Moment bounds for two spin-1 ions joined by a ligand at 90°

The cluster has six orbitals and eight electrons, with model parameters in eV:
- ions A and B: orbitals d₁ and d₂ at ε = −1.8; U = 4, J = 0.6
- ligand L: orbitals x and y at ε = −6; U = 4, J = 1.2
Each atom has Σ εᵢnᵢ + U Σ nᵢ↑nᵢ↓, plus Kanamori's (U − 5J/2)nᵢnⱼ − 2J Sᵢ·Sⱼ + J(c†ᵢ↑c†ᵢ↓cⱼ↓cⱼ↑ + h.c.) for each pair of its orbitals. The hopping −t Σσ (c†ᵢσ cⱼσ + h.c.) has t = 0.71 for A(d₁)–L(x), A(d₁)–L(y) and B(d₁)–L(y); t = −0.71 for B(d₁)–L(x); t = −0.1 for A(d₁)–B(d₁).

E(S) is this finite model's lowest energy with total spin S, measured from −14.8 eV, the rounded minimum without hopping. Do high-degree operators on single atoms or bilinears between atoms give the better lower bound?

Bounds are rounded outwards (lower ones down, upper ones up). Gaps and percentages come from the printed numbers, and those marked ≤ are rounded up.

Writing n(s) for n electrons with spin s, the interacting atoms have these lowest energies at and near their fillings:
- A and B: 1(1/2) at −1.8; 2(0) at −0.2; 2(1) at −1.4; 3(1/2) at 3.6
- L: 2(0) at −9.2; 2(1) at −11.6; 3(1/2) at −12; 4(0) at −12

Without hopping, a lowest state has 2(1) on A, 4(0) on L and 2(1) on B, at −1.4 − 12 − 1.4. With it, numerical eigenvectors give E(0) ≤ −0.39250, E(1) ≤ −0.39095 and E(2) ≤ −0.38783. For certified lower bounds we minimize ⟨H⟩ over symmetric moments that make ⟨X†Y⟩ positive semidefinite for X and Y in one list for the whole cluster, in a state annihilated by Σnᵢ − 8, by the total Sᶻ − S and S⁺, and by operators that lead to an impossible sector. The list always has 1, c, c† and the bilinears within each atom.

One route adds the bilinears between atoms, which gives the D, Q and G conditions. The other makes each interacting atom's density matrix positive, and adds the spin-½ parts of its cubic operators c†cc and quintic ones c†c†ccc, with adjoints, in which just one orbital, a hopping one, appears an odd number of times. For example, with A's orbitals numbered in order, the commutator of c₁↑ with that atom's energy is −1.8c₁↑ + 4n₁↓c₁↑ + 2.2n₂↑c₁↑ + 2.8n₂↓c₁↑ − 0.6S⁻₂c₁↓ + 0.6c†₁↓c₂↓c₂↑. Spin dressing adds Sᶻc↑ + S⁻c↓, with an ion's spin and another atom's hopping electron.

constraints | moments for each S | seconds | E(0) ≥ | E(1) ≥ | E(2) ≥ | gap/|E(0)|
atomic density matrices | 87, 173, 173 | 0.2 | −0.589 | −0.509 | −0.38834 | 50%
those + cubic | 207, 413, 413 | 1.1 | −0.4071 | −0.4038 | −0.38784 | 3.7%
those + cubic + quintic | 487, 973, 973 | 5.1 | −0.4048 | −0.4016 | −0.38784 | 3.1%
DQG | 153, 354, 354 | 0.5 | −0.39308 | −0.39096 | −0.38784 | 0.15%
DQG + atomic density matrices | 163, 371, 371 | 1.0 | −0.39308 | −0.39096 | −0.38784 | 0.15%
both routes | 523, 1091, 1091 | 9.5 | −0.39268 | −0.39096 | −0.38784 | 0.046%
both + spin dressing | 636, 1343, 1343 | 17 | −0.39255 | −0.39096 | −0.38784 | ≤0.02%

For the singlet, which hopping takes down to −0.393 eV, the atomic route leaves 21 times the gap that DQG does. The trial states put the triplet 1.55 meV above the singlet, and the table proves at least 1.54 meV. These are some uncertified optimal moments for S = 0, each rounded on its own, where a hop is Σσ (c†c + h.c.).

mean of | first row | with cubic | DQG | last row | trial state, symmetrized
electrons in A(d₁) | 1.000 | 1.013 | 1.035 | 1.035 | 1.035
electrons in A(d₂) | 1.038 | 1.026 | 1.000 | 1.000 | 1.000
electrons in L(x) | 1.997 | 1.964 | 1.969 | 1.968 | 1.968
electrons in L(y) | 1.928 | 1.959 | 1.961 | 1.962 | 1.962
electrons in B(d₁) | 1.000 | 1.013 | 1.035 | 1.035 | 1.035
electrons in B(d₂) | 1.038 | 1.026 | 1.000 | 1.000 | 1.000
spin squared on A | 1.953 | 1.946 | 1.954 | 1.954 | 1.954
spin squared on B | 1.953 | 1.946 | 1.954 | 1.954 | 1.954
hop A(d₁)–L(x) | 0.020 | 0.256 | 0.236 | 0.241 | 0.241
hop A(d₁)–L(y) | 0.527 | 0.298 | 0.284 | 0.281 | 0.281
hop A(d₁)–B(d₁) | −1.856 | −0.169 | −0.153 | −0.132 | −0.131
hop L(x)–B(d₁) | −0.020 | −0.256 | −0.236 | −0.241 | −0.241
spin product of A and B | −1.925 | −1.917 | −1.928 | −1.928 | −1.928

Scaling every hopping changes the comparison as follows, leaving out S = 2 (within 1 meV throughout).

S | factor | E(S) ≤ | with cubic | gap | DQG | gap
0 | 0.25 | −0.025538 | −0.02574 | 0.79% | −0.025610 | 0.28%
0 | 0.5 | −0.10129 | −0.1028 | 1.5% | −0.10154 | 0.25%
0 | 2 | −1.41804 | −1.564 | 10% | −1.41855 | 0.036%
0 | 4 | −6.2159 | −6.339 | 2.0% | −6.2334 | 0.28%
1 | 0.25 | −0.025405 | −0.02569 | 1.1% | −0.025407 | ≤0.01%
1 | 0.5 | −0.10079 | −0.1025 | 1.7% | −0.10080 | ≤0.01%
1 | 2 | −1.41535 | −1.524 | 7.7% | −1.41538 | ≤0.01%
1 | 4 | −5.3905 | −5.640 | 4.6% | −5.3944 | 0.072%